A lower bound from overlapping impurity models for an 11-site piece of the triangular lattice in the Hubbard model

The sites, with one orbital each, lie on a triangular grid:

   1
 2   3   4       5
       6   7   8   9
        10      11

The 16 nearest-neighbour bonds are 1–2–3–4, 6–7–8–9, 1–3, 3–6, 4–6, 4–7, 5–8, 5–9, 6–10, 7–10, 8–11 and 9–11. The Hamiltonian is H = −t Σ hᵢⱼ + U Σ nᵢ↑nᵢ↓, where hᵢⱼ = Σσ (c†ᵢσ cⱼσ + h.c.) hops along a bond. Here t = 1 and U = 6, so energies are in units of t.

We bound E₀, the lowest energy of this finite lattice model with 10 electrons, by writing H as small impurity models plus free electrons.

Bounds are rounded outwards (lower ones down, upper ones up). Gaps and their percentages come from the printed numbers.

The one-electron levels are −3.217, −2.577, −1.759, −0.201, 0, 0.338, 1, 1.177, 1.470, 1.650 and 2.120, so 10 free electrons close a shell below a gap of 0.338. The best determinant found, which breaks spin symmetry with |n↑ − n↓| up to 0.90, gives −6.004 and a Lanczos vector of spin 0 over 213,444 determinants gives E₀ ≤ −7.642. The difference, 1.638, serves as the correlation energy.

Let P be the spin-summed density matrix of free electrons at a temperature τ. For τ = 2, the best of seven tried for single sites, the chemical potential is −0.37 and the occupations, each rounded from its full value, are 1.61, 1.50, 1.33, 0.96, 0.91, 0.83, 0.67, 0.63, 0.57, 0.53 and 0.45. In P, site i is tied to just one other orbital, its bath fᵢ ∝ Σ Pᵢⱼcⱼ over j ≠ i. Since 6n↑n↓ = 3(n − 1)² + 3(n − 1), we take from H, for each site, the two-orbital piece 3(nᵢ − 1)² − vΣσ(c†ᵢσfᵢσ + h.c.) + a(nᵢ − 1) + b(Σσ f†ᵢσfᵢσ − 1), with fᵢ normalized. What remains has no interaction, and the lowest energies of all the parts add up to a lower bound, although the fᵢ overlap. A piece's lowest energy is taken over all electron numbers. Below, fᵢ is row i of 100P, rounded and without its smallest entries, for the first of the equivalent sites; v, a and b are tuned; and the slack is the piece's mean in the symmetry-averaged trial state less its bound.

sites | fᵢ ∝ | v | a | b | energy ≥ | slack
1, 2 | 24c₂ + 23c₃ | 0.65 | 0.96 | −0.27 | −0.5425 | 0.143
3 | 23c₁ + 23c₂ + 22c₄ + 22c₆ | 0.71 | 1.01 | −0.2 | −0.6259 | 0.305
4 | 23c₆ + 22c₃ + 22c₇ | 0.74 | 0.72 | −0.46 | −0.6665 | 0.239
5, 11 | 23c₈ + 23c₉ | 0.5 | 0.76 | −0.27 | −0.3319 | 0.123
6 | 23c₄ + 23c₁₀ + 22c₃ + 22c₇ | 0.76 | 1.01 | −0.11 | −0.6898 | 0.308
7 | 23c₁₀ + 22c₄ + 22c₆ + 22c₈ | 0.73 | 0.69 | −0.32 | −0.6354 | 0.280
8 | 23c₅ + 23c₉ + 23c₁₁ + 22c₇ | 0.71 | 0.97 | −0.27 | −0.6291 | 0.277
9 | 23c₅ + 23c₈ + 23c₁₁ | 0.66 | 0.91 | −0.4 | −0.5651 | 0.157
10 | 23c₆ + 23c₇ | 0.59 | 0.75 | −0.1 | −0.4322 | 0.214

The 11 pieces add up to at least −5.9928. H's one-body matrix less theirs has eigenvalues e = −0.903, −0.876, −0.809, −0.763, −0.760, −0.758, −0.752, −0.501, −0.425, −0.156 and 0.141, and the remainder is Σ e(n − 1) over those orbitals, plus (U/2)(10 − 11) = −3. With 10 electrons Σ e(n − 1) is at least −1.660, so E₀ ≥ −3 − 1.66 − 5.9928 = −10.6528. The 11 pieces' slacks add up to 2.312, which is 77% of the 3.0108 between this and the upper bound. The pieces take so much hopping that the gap at the Fermi level shrinks from 0.338 to almost nothing in the remainder.

With P unrounded, τ sets how far the baths reach. A piece can also be a bond with its baths (orthogonalized to it and each other), any one-body terms and tuned shares of U. Each bound is found and verified in about 0.2 s for sites and 1.4 s for bonds, and gaps are shares of the correlation energy.

τ | neighbours' share of Σ Pᵢⱼ², i ≠ j | E₀ ≥ from 11 sites | gap | E₀ ≥ from 16 bonds | gap
0.1 | 85% | −11.369 | 228% | −9.072 | 87%
0.2 | 89% | −11.102 | 211% | −9.075 | 87%
0.3 | 92% | −10.915 | 200% | −9.065 | 87%
0.5 | 96% | −10.610 | 181% | −8.997 | 83%
0.7 | 98% | −10.544 | 177% | −8.920 | 78%
1 | 99% | −10.546 | 177% | −8.832 | 73%
2 | 99.9% | −10.541 | 177% | −8.748 | 68%

Without baths, the bounds and gaps are −15.213 (462%) for sites, −13.033 (329%) for bonds, −10.114 (151%) for triples and −8.810 (71%) for connected sets of four. At best, −8.748 ≤ E₀ ≤ −7.642. At other U, the best of those temperatures give:

U | best determinant | E₀ ≤ | τ | E₀ ≥ from sites | gap | τ | E₀ ≥ from bonds | gap
0.5 | −14.2806 | −14.3217 | 0.1 | −14.5034 | 442% | 0.1 | −14.3527 | 75%
1 | −13.065 | −13.234 | 0.1 | −13.798 | 334% | 0.1 | −13.376 | 84%
2 | −10.946 | −11.489 | 1 | −12.884 | 257% | 0.1 | −11.930 | 81%
4 | −7.742 | −9.105 | 1 | −11.395 | 168% | 2 | −9.981 | 64%
8 | −4.976 | −6.701 | 1 | −9.957 | 189% | 2 | −8.000 | 75%